Stretching zero-point energy of chlorine nitrate

Consider the 4 bonds of chlorine nitrate (SMILES O=[N+]([O-])OCl), with the dihedral Cl–O–N–O near 0°, leaving out all other motion: 1 is O–Cl (1.705 Å, a = 1.87 Å⁻¹); 2 is N–O (1.497 Å, a = 1.95 Å⁻¹); 3 is N–O (1.188 Å, a = 2.64 Å⁻¹); 4 is N–O (1.187 Å, a = 2.65 Å⁻¹). With Δrᵢ a bond's extension and aᵢ its Morse parameter, let xᵢ = aᵢΔrᵢ ∈ ℝ, pᵢ = −i∂/∂xᵢ and yᵢ = 1 − exp(−xᵢ). Wilson's kinetic matrix and B3LYP/def2-SVP force constants, rounded and without couplings under 0.4%, give symmetric matrices g and f. In cm⁻¹, H = p·gp + y·fy, with

p·gp = 5.371p₁² + 8.585p₂² + 15.74p₃² + 15.86p₄² − 3.069p₁p₂ − 4.005p₂p₃ − 5.744p₂p₄ − 11.63p₃p₄,
y·fy = 24550y₁² + 15020y₂² + 47010y₃² + 46850y₄² + 8022y₁y₂ + 631.7y₁y₄ + 9809y₂y₃ + 8318y₂y₄ + 10420y₃y₄.

Bound its lowest eigenvalue E. All claims are about this model, not about experiment.

Bounds, including any figure marked "at least", are rounded outwards (lower ones down, upper ones up); within lower bounds, ε and d·η/2 are rounded up, and the bonds' energies down. The percentages below come from the printed numbers.

Uncoupled, each bond would be a Morse oscillator with energy √(gᵢᵢfᵢᵢ) − gᵢᵢ/4, in all 361.780 + 356.945 + 856.261 + 858.033 = 2433.019. Since |2gᵢⱼpᵢpⱼ| ≤ ε(gᵢᵢpᵢ² + gⱼⱼpⱼ²) for ε = |gᵢⱼ|/√(gᵢᵢgⱼⱼ), and likewise for f, paying for the cross terms leaves the shares (0.774, 0.354, 0.458, 0.384) of the gᵢᵢ and (0.781, 0.449, 0.703, 0.721) of the fᵢᵢ. So E ≥ 281.28 + 142.4 + 486.29 + 452.04 = 1362.01, and with one quantum in bond 2 the next level is at least 1642.26.

Completing a square with any vector field F(x) gives p·gp ≥ div F − F·g⁻¹F. Take F = N(y − η) for a matrix N with diagonal d, so that div F = Σdᵢ(1 − yᵢ), and put η = f⁻¹d/2. What remains is a quadratic form, and

E ≥ tr N − d·η/2 whenever f − Nᵀg⁻¹N ⪰ 0.

For N = diag(324.9, 280.9, 656.4, 630.1) that matrix has the pivots 3650, 3630, 10900, 26.5, and E ≥ 1892.3 − 5.28. The choice N = √(gf) makes the matrix vanish. Its trace is half the sum of the harmonic frequencies 644.1, 709.5, 1407.0, 1900.4, which before their rounding is at least 2330.51. It has d = (354.39, 319.50, 828.51, 828.11) and η = (0.00641, 0.00437, 0.00752, 0.00757), whose unrounded values give d·η/2 ≤ 8.09.

From above, take the product of exp(−bᵢ(1 − mᵢ)xᵢ + bᵢyᵢ), with b = (67.61, 41.83, 54.65, 54.35) and means ⟨y⟩ = m = (0.00638, 0.00557, 0.0077, 0.00781). Its energy is 1213.38 (kinetic) + 1213.36 (variances) + 8.84 (m·fm). Ritz's method multiplies it by polynomials in y. Each distance below is to the best opposite bound, 2322.42 or 2322.89, relative to the anharmonic correction 8.09.

method | bound | distance | time
N diagonal | ≥ 1887.02 | 5390% | 30 ms
N on bonds that meet (12 entries) | ≥ 2311.1 | 146% | 30 ms
N full (16 entries) | ≥ 2322.42 | 5.8% | 7 ms
degree 0 (1 function) | ≤ 2435.6 | 1400% | 20 ms
degree 2 (15 functions) | ≤ 2333.2 | 133% | 30 ms
degree 4 (70 functions) | ≤ 2324.0 | 20% | 30 ms
degree 6 (210 functions) | ≤ 2323.00 | 7.2% | 40 ms
degree 8 (495 functions) | ≤ 2322.89 | 5.8% | 40 ms

Temple's inequality cannot start, since 1642.26 is 681 below the trial energy. So 2322.42 ≤ E ≤ 2322.89 for chlorine nitrate, and the uncoupled value is too high by at least 110.

Forcing some entries of N to zero, and maximizing its trace again, shows what the 5 kinds of pair with the largest |NᵢⱼNⱼᵢ| are worth; the loss is the fall in the lower bound. Couplings are relative to the geometric mean of the diagonal, and the correlation of the y's is the Ritz state's.

pairs | bonds | in g | in f | correlation | loss
(3,4) | N–O, N–O | −0.368 | 0.111 | −0.230 | 230
(2,3) | N–O, N–O | −0.172 | 0.185 | −0.169 | 20
(2,4) | N–O, N–O | −0.246 | 0.157 | −0.184 | 75
(1,3) | O–Cl, N–O | 0 | 0 | 0.017 | 3.9
(1,4) | O–Cl, N–O | 0 | 0.009 | 0.009 | 1.8

Gaps and ratios use the printed bounds unless stated. Intermediate decimals and uncertified values are each rounded from full precision. The final lower bound is that of the full N, kept to eight decimals.